Stability against breakup of a biexciton with hole masses 10 and 1 and electron masses 3 and 1.5 in a plane

Four point charges move in a continuous plane, with H = Σ pᵢ²/2mᵢ + Σᵢ<ⱼ qᵢqⱼ/rᵢⱼ and ħ = 1. Particles 1 to 4 have charges +1, −1, −1, +1 and masses 10, 3, 1.5, 1. E is the bottom of the spectrum, at zero total momentum. Labels such as 12 name groups of particles. Is there a bound state, and by how much?

All bounds are rounded outwards (lower ones down, upper ones up), with T and the required −V rounded up. Percentages come from the printed numbers and, except the first trial function's, are rounded down.

By the HVZ theorem the continuum starts at the lowest breakup into two fragments. A trial energy proves binding only against lower bounds on those. A fragment with no attraction counts as 0, and a pair with attraction −g/r and ν = 1/mᵢ + 1/mⱼ has −2g²/ν. Triples are bounded below by a verified local energy (Barta) or by their pairs. Upper bounds come from Gaussians or from their own breakups. Rounded outwards:
12: g = 1, ν = 13/30, energy [−4.6154, −4.6153]
13: g = 1, ν = 23/30, energy [−2.6087, −2.6086]
24: g = 1, ν = 4/3, energy −1.5
34: g = 1, ν = 5/3, energy −1.2
123: [−4.6369, −4.6201], at least 0.10% below its pair 12
124: [−4.6244, −4.6153], not shown to be below its pair 12
134: [−2.6215, −2.6090], at least 0.011% below its pair 13
234: [−1.5887, −1.5735], at least 4.9% below its pair 24

The breakups are:
fragments | their charges | energy
12 + 34 | 0, 0 | [−5.8154, −5.8153]
123 + 4 | −1, +1 | [−4.6369, −4.6201]
124 + 3 | +1, −1 | [−4.6244, −4.6153]
13 + 24 | 0, 0 | [−4.1087, −4.1086]
134 + 2 | +1, −1 | [−2.6215, −2.6090]
234 + 1 | −1, +1 | [−1.5887, −1.5735]
14 + 23 | +2, −2 | 0
The lowest is 12 + 34.

A first trial function is exp(−Σ aᵢⱼrᵢⱼ²), with a₁₂ = 8.4, a₁₃ = 0.018, a₂₄ = 0.0060, a₃₄ = 0.56 and the rest zero. Its kinetic energy is Σaν ≈ (8.4 × 13/30 + 0.018 × 23/30 + 0.0060 × 4/3 + 0.56 × 5/3) ≈ 4.60. Each ⟨1/r⟩ is √(2π/Ω), where Ω is the pair's resistance in a network of conductances aᵢⱼ: Ω₁₂ = 0.1190, Ω₁₃ = 41.78, Ω₁₄ = 42.67, Ω₂₃ = 41.84, Ω₂₄ = 42.73, Ω₃₄ = 1.771. The potential energy is −7.266 − 0.3878 + 0.3837 + 0.3875 − 0.3835 − 1.884 ≈ −9.15. The total, about −4.55, is 22% short of −5.8154.

Sums of such Gaussians, with every aᵢⱼ locally optimized as a random search adds terms, under a growing cap on their widths, give in ball arithmetic the upper bounds U. Margins are relative, and rounded down.
Gaussians | U | margin below −5.8154 | seconds
1 | −4.55 | −21.8% | 0.06
3 | −5.50 | −5.43% | 0.2
8 | −5.77 | −0.781% | 0.6
20 | −5.8120 | −0.0585% | 1.2
60 | −5.8608 | 0.780% | 2.4
200 | −5.8663 | 0.875% | 11

U first passes −5.8154 with 60 Gaussians. The system is bound, by at least 0.0509. A separate splitting of H into triples gives E ≥ −6.477, so the binding energy is at most 0.662.

In the last trial state (⟨1/r⟩ is rounded so as to raise the energy, and ⟨r⟩ is uncertified):
pairs | qᵢqⱼ | ⟨1/r⟩ | ⟨r⟩ | ⟨r⟩ of the pair alone
12 | −1 | 8.8768 | 0.231 | 0.217
13 | −1 | 1.6705 | 1.46 | 0.383
14 | +1 | 1.1920 | 1.56 | –
23 | +1 | 1.3222 | 1.49 | –
24 | −1 | 1.3200 | 1.56 | 0.667
34 | −1 | 2.3793 | 0.830 | 0.833
Its potential energy is thus V ≤ −11.732, and its kinetic energy is found to be T ≤ 10.376/m₁ + 10.042/m₂ + 1.0261/m₃ + 0.79754/m₄. For other masses the same state, best dilated, gives E ≤ −V²/(4T). That proves binding if it's below each breakup whose fragments don't have opposite charges, since a 1/r tail binds any that do. For example:
change | T | E ≤ | those breakups ≥ | verdict
m₁ × 0.8 | 6.1260 | −5.617 | −5.564 (12 + 34) | bound
m₁ × 1.25 | 5.6591 | −6.080 | −6.039 (12 + 34) | bound
m₂ × 0.8 | 6.7034 | −5.133 | −5.071 (12 + 34) | bound
m₂ × 1.25 | 5.1971 | −6.620 | −6.655 (12 + 34) | undecided
m₃ × 0.8 | 6.0376 | −5.699 | −5.707 (12 + 34) | undecided
m₃ × 1.25 | 5.7298 | −6.005 | −5.920 (12 + 34) | bound
m₄ × 0.8 | 6.0660 | −5.672 | −5.659 (12 + 34) | bound
m₄ × 1.25 | 5.7071 | −6.029 | −5.980 (12 + 34) | bound
At the original masses it's enough that −V ≥ 11.682 > √(4 × 5.8666 × 5.8154). The repulsions add up to at most 2.515 and can only raise thresholds, so they could all be 1.9% stronger.